Cluster expansion of a lattice gas on the honeycomb bilayer: how to share the energy among clusters

The infinite honeycomb bilayer consists of the integer points (x, y, z) with z = 0 or 1 and x − y not divisible by 3, with metric R² = x² + xy + y² + z². Each site has an occupation n = 0 or 1, and H = Σ V nᵢnⱼ + Σ W nᵢnⱼnₖ − Σ μ nᵢ, counting each pair once, with couplings labelled by symmetry class. W₁ acts on every image of the right triangle (1,0,0), (0,1,0), (1,0,1) (3 per site). W₂ acts on every image of the triangle (1,0,0), (2,0,0), (0,1,0) (3 per site).

class | R² | example | pairs per site
1 | 1 | (1,0,0) to (0,1,0), Δz = 0 | 3/2
1′ | 1 | (1,0,0) to (1,0,1), Δz = ±1 | 1/2
2 | 2 | (0,1,0) to (1,0,1) | 3/2

Bound the ground-state energy per site, E₀, for (V₁, V₁′, V₂, W₁, W₂, μ) = (5, 4, 1, −2, 1, 4), (5, 2, 1, 1, −1, 20) and (4, 3, 2, −1, −1, 3).

With spatial averages θ = ⟨n⟩, P = ⟨nᵢnⱼ⟩ and T = ⟨nᵢnⱼnₖ⟩, the energy per site is E = (3/2)V₁P₁ + (1/2)V₁′P₁′ + (3/2)V₂P₂ + 3W₁T₁ + 3W₂T₂ − μθ. If a cluster's energy ε averages to E over its symmetry images, then E₀ ≥ min ε. Equal shares divide each coefficient by the number of such terms in the cluster. Optimized shares, from a linear program, move weight between terms that are congruent under the lattice's symmetries. Consistent marginals also allow differences of congruent products that are not in H, which average to zero too. Every bound is checked exactly on all states. The clusters need not be nested, and a site's letter also stands for its value.

sites | cluster | terms in θ, P₁, P₁′, P₂, T₁, T₂ | states up to symmetry
5 | a (1,−1,0), b (1,0,0), c (2,0,0), d (0,1,0), e (1,0,1) | 5, 3, 1, 3, 3, 3 | 16
8 | a (1,−1,0), b (1,0,0), c (2,0,0), d (0,1,0), e (1,−1,1), f (1,0,1), g (2,0,1), k (0,1,1) | 8, 6, 4, 6, 12, 6 | 46
12 | a (1,0,0), b (2,0,0), c (0,1,0), d (2,1,0), e (0,2,0), f (1,2,0), g (1,0,1), k (2,0,1), l (0,1,1), m (2,1,1), o (0,2,1), p (1,2,1) | 12, 12, 6, 12, 24, 12 | 237

The 5-site cluster can be checked by hand. The table below lists its states up to symmetry, with their sums of the terms in θ, P₁, P₁′, P₂, T₁, T₂, and their energies.
For (5, 4, 1, −2, 1, 4), equal shares for (θ, P₁, P₁′, P₂, T₁, T₂) are (−4/5, 5/2, 2, 1/2, −2, 1), which gives ε₁ ≥ −12/5. Adding −(8/15)e + (16/45)(a + c + d) − (8/15)b, which averages to 0, gives ε₁′ ≥ −4/3.
For (5, 2, 1, 1, −1, 20), equal shares are (−4, 5/2, 1, 1/2, 1, −1), which gives ε₂ ≥ −29/2. Adding −(1/2)e + (4/3)(a + c + d) − (7/2)b, which averages to 0, gives ε₂′ ≥ −11.
For (4, 3, 2, −1, −1, 3), equal shares are (−3/5, 2, 3/2, 1, −1, −1), which gives ε₃ ≥ −9/5. Adding −(2/5)e + (4/15)(a + c + d) − (2/5)b, which averages to 0, gives ε₃′ ≥ −1.

abcde | sums of its terms | 10ε₁ | 18ε₁′ | 2ε₂ | 6ε₂′ | 10ε₃ | 6ε₃′
00000 | 0, 0, 0, 0, 0, 0 | 0 | 0 | 0 | 0 | 0 | 0
00001 | 1, 0, 0, 0, 0, 0 | −8 | −24 | −8 | −27 | −6 | −6
00010 | 1, 0, 0, 0, 0, 0 | −8 | −8 | −8 | −16 | −6 | −2
00011 | 2, 0, 0, 1, 0, 0 | −11 | −23 | −15 | −40 | −2 | −2
00110 | 2, 0, 0, 0, 0, 0 | −16 | −16 | −16 | −32 | −12 | −4
00111 | 3, 0, 0, 2, 0, 0 | −14 | −22 | −22 | −53 | 2 | 2
01000 | 1, 0, 0, 0, 0, 0 | −8 | −24 | −8 | −45 | −6 | −6
01001 | 2, 0, 1, 0, 0, 0 | 4 | −12 | −14 | −66 | 3 | −3
01010 | 2, 1, 0, 0, 0, 0 | 9 | 13 | −11 | −46 | 8 | 4
01011 | 3, 1, 1, 1, 1, 0 | 6 | −2 | −14 | −58 | 17 | 7
01110 | 3, 2, 0, 0, 0, 1 | 36 | 68 | −16 | −53 | 12 | 8
01111 | 4, 2, 1, 2, 2, 1 | 18 | 26 | −16 | −56 | 21 | 11
10110 | 3, 0, 0, 0, 0, 0 | −24 | −24 | −24 | −48 | −18 | −6
10111 | 4, 0, 0, 3, 0, 0 | −17 | −21 | −29 | −66 | 6 | 6
11110 | 4, 3, 0, 0, 0, 3 | 73 | 141 | −23 | −66 | 6 | 6
11111 | 5, 3, 1, 3, 3, 3 | 40 | 72 | −20 | −60 | 15 | 9

For (5, 4, 1, −2, 1, 4), take particles only where x − y + z ≡ 2 mod 3 (4-site cell). Its moments (θ, P₁, P₁′, P₂, T₁, T₂) are (1/2, 0, 0, 1/2, 0, 0), so E₀ ≤ −5/4. The table gives a lowest state of each cluster under equal shares, and its lower bounds. Gaps, in brackets, are relative to the ordering energy (a uniformly random configuration’s energy minus this one’s), 3/8 + 5/4 = 13/8. Consistent marginals gain nothing over optimized shares on these clusters. An entry “same” repeats the bound to its left.

sites | lowest state | equal | optimized
5 | 10110 | −12/5 (71%) | −4/3 (5.1%)
8 | 00001011 | −3/2 (15%) | −5/4
12 | 011001100110 | −5/4 | same

So E₀ = −5/4. On 5 sites equal shares pick 10110, which, averaged over the cluster's symmetries, gives ⟨a⟩ = 1 but ⟨e⟩ = 0, although these are congruent.

For (5, 2, 1, 1, −1, 20), take vacancies only where x − y + z ≡ 1 mod 3 (4-site cell). Its moments are (3/4, 1/2, 1/2, 1/2, 1/4, 1/2), so E₀ ≤ −43/4. Gaps, in brackets, are relative to the ordering energy, −15/2 + 43/4 = 13/4. Consistent marginals gain nothing over optimized shares on these clusters.

sites | lowest state | equal | optimized
5 | 10111 | −29/2 (115%) | −11 (7.7%)
8 | 10111011 | −57/4 (108%) | −43/4
12 | 011001111111 | −43/4 | same

So E₀ = −43/4. On 5 sites equal shares pick 10111, which gives ⟨b⟩ = 0 but ⟨e⟩ = 1.

For (4, 3, 2, −1, −1, 3), take particles only where x − y ≡ 2 mod 3 (4-site cell). Its moments are (1/2, 0, 1/2, 0, 0, 0), so E₀ ≤ −3/4. Gaps, in brackets, are relative to the ordering energy, 3/8 + 3/4 = 9/8. Consistent marginals gain nothing over optimized shares on these clusters.

sites | lowest state | equal | optimized
5 | 10110 | −9/5 (93%) | −1 (22%)
8 | 00001011 | −9/8 (33%) | −3/4
12 | 000000011001 | −3/4 | same

So E₀ = −3/4.

The linear programs for the two largest clusters took 0.05 s on 8 sites and 0.08 s on 12 sites.